A lower bound from overlapping impurity models for an acyclic C₁₄H₁₆ non-Kekulé diradical in the Hubbard model

The molecule is C₁₄H₁₆, with the SMILES [CH2]C=C(C([CH2])=C)C(C=C)=CC=CC=C. Its 14 carbons, numbered in that order, have one π orbital each, and the 13 bonds are 1–2–3–4–5, 7–8–9, 10–11–12–13–14, 3–7, 4–6 and 7–10. The Hamiltonian is H = −t Σ hᵢⱼ + U Σ nᵢ↑nᵢ↓, where hᵢⱼ = Σσ (c†ᵢσ cⱼσ + h.c.) hops along a bond. Here t = 1 and U = 1.5, so energies are in units of t.

We bound E₀, the lowest energy of this finite lattice model with 14 π electrons, by writing H as small impurity models plus free electrons.

Bounds are rounded outwards (lower ones down, upper ones up). Gaps and their percentages come from the printed numbers.

The Hückel levels are ±2.239, ±1.774, ±1.502, ±1.166, ±1, ±0.477 and 0 (twice), so 14 free electrons leave an open shell, with two in the two orbitals at 0. The best determinant found, with Sᶻ = 1, gives −11.450 and a matrix-product state of bond dimension 320 gives E₀ ≤ −11.983. The difference, 0.533, serves as the correlation energy.

Let P be the spin-summed density matrix of free electrons at a temperature τ. For τ = 0.3, the best of seven tried for single atoms, the chemical potential is 0.00 and the occupations, each rounded from its full value, are over 1.99, 1.99 (×2), 1.96, 1.93, 1.66, 1.00 (×2), 0.34, 0.07, 0.04, 0.01 (×2) and under 0.01. In P, atom i is tied to just one other orbital, its bath fᵢ ∝ Σ Pᵢⱼcⱼ over j ≠ i. Since 1.5n↑n↓ = 0.75(n − 1)² + 0.75(n − 1), we take from H, for each atom, the two-orbital piece 0.75(nᵢ − 1)² − vΣσ(c†ᵢσfᵢσ + h.c.), with fᵢ normalized. What remains has no interaction, and the lowest energies of all the parts add up to a lower bound, although the fᵢ overlap. A piece's lowest energy is 0.375 − √(0.140625 + 4v²). Below, fᵢ is row i of 100P, rounded and without its smallest entries, for the first of the equivalent atoms; v is tuned; and the slack is the piece's mean in the symmetry-averaged trial state less its bound.

atoms | fᵢ ∝ | v | energy ≥ | slack
1 | 78c₂ − 15c₇ − 11c₄ + 7c₉ + 5c₁₁ | 0.24 | −0.2342 | 0.069
2 | 78c₁ + 52c₃ − 11c₅ − 11c₆ − 9c₁₀ − 8c₈ + 4c₁₂ | 0.65 | −0.9781 | 0.029
3 | 52c₂ + 50c₇ + 42c₄ − 15c₉ − 11c₁₁ + 4c₁₃ | 0.3 | −0.3326 | 0.107
4 | 62c₅ + 62c₆ + 42c₃ − 11c₁ − 6c₁₀ − 5c₈ | 1 | −1.6599 | 0.046
5, 6 | 62c₄ − 11c₂ − 10c₇ + 5c₉ + 4c₁₁ | 0.16 | −0.1180 | 0.094
7 | 55c₁₀ + 50c₃ + 48c₈ − 15c₁ − 14c₁₂ − 10c₅ − 10c₆ + 7c₁₄ | 0.36 | −0.4369 | 0.061
8 | 80c₉ + 48c₇ − 10c₁₁ − 8c₂ − 5c₄ + 3c₁₃ | 0.52 | −0.7306 | 0.025
9 | 80c₈ − 17c₁₀ − 15c₃ + 7c₁ + 7c₁₂ + 5c₅ + 5c₆ − 3c₁₄ | 0.27 | −0.2825 | 0.035
10 | 62c₁₁ + 55c₇ − 17c₉ − 14c₁₃ − 9c₂ − 6c₄ | 0.31 | −0.3496 | 0.092
11 | 62c₁₀ + 62c₁₂ − 20c₁₄ − 11c₃ − 10c₈ + 5c₁ + 4c₅ + 4c₆ | 0.41 | −0.5267 | 0.042
12 | 62c₁₁ + 56c₁₃ − 14c₇ + 7c₉ + 4c₂ | 0.27 | −0.2825 | 0.094
13 | 76c₁₄ + 56c₁₂ − 14c₁₀ + 4c₃ + 3c₈ | 0.6 | −0.8823 | 0.029
14 | 76c₁₃ − 20c₁₁ + 7c₇ − 3c₉ | 0.23 | −0.2185 | 0.068

The 14 pieces add up to at least −7.1504. H's one-body matrix less theirs has eigenvalues e = ±1.311, ±0.849, ±0.472, ±0.192, ±0.131, ±0.002 and 0 (twice), and the remainder is Σ e(n − 1) over those orbitals. With 14 electrons Σ e(n − 1) is at least −5.914, so E₀ ≥ −5.914 − 7.1504 = −13.0644. The 14 pieces' slacks add up to 0.885, which is 82% of the 1.0814 between this and the upper bound.

With P unrounded, τ sets how far the baths reach. A piece can also be a bond with its baths (orthogonalized to it and each other), any one-body terms and tuned shares of U. Each bound is found and verified in about 0.2 s for atoms and 0.8 s for bonds, and gaps are shares of the correlation energy.

τ | neighbours' share of Σ Pᵢⱼ², i ≠ j | E₀ ≥ from 14 atoms | gap | E₀ ≥ from 13 bonds | gap
0.1 | 90% | −13.229 | 234% | −12.428 | 83%
0.2 | 92% | −13.132 | 216% | −12.399 | 78%
0.3 | 95% | −13.061 | 202% | −12.377 | 74%
0.5 | 97% | −13.093 | 208% | −12.344 | 68%
0.7 | 99% | −13.202 | 229% | −12.341 | 67%
1 | 99% | −13.336 | 254% | −12.372 | 73%
2 | >99.9% | −13.494 | 283% | −12.454 | 88%

At τ = 0.7, the 15 connected triples with their baths (up to six orbitals, 36 s) give E₀ ≥ −12.165, a gap of 34%. Without baths, the bounds and gaps are −16.315 (813%) for atoms, −14.736 (517%) for bonds, −13.296 (246%) for triples and −12.607 (117%) for connected sets of four. At best, −12.165 ≤ E₀ ≤ −11.983. At other U, the best of those temperatures give:

U | best determinant | E₀ ≤ | τ | E₀ ≥ from atoms | gap | τ | E₀ ≥ from bonds | gap
0.5 | −14.666 | −14.729 | 0.1 | −15.085 | 565% | 0.1 | −14.846 | 186%
1 | −13.037 | −13.285 | 0.2 | −14.014 | 294% | 0.3 | −13.542 | 104%
2 | −9.973 | −10.820 | 0.5 | −12.184 | 161% | 0.7 | −11.250 | 51%
4 | −6.045 | −7.419 | 1 | −9.342 | 140% | 1 | −7.965 | 40%
8 | −3.191 | −4.251 | 2 | −5.918 | 157% | 2 | −4.683 | 41%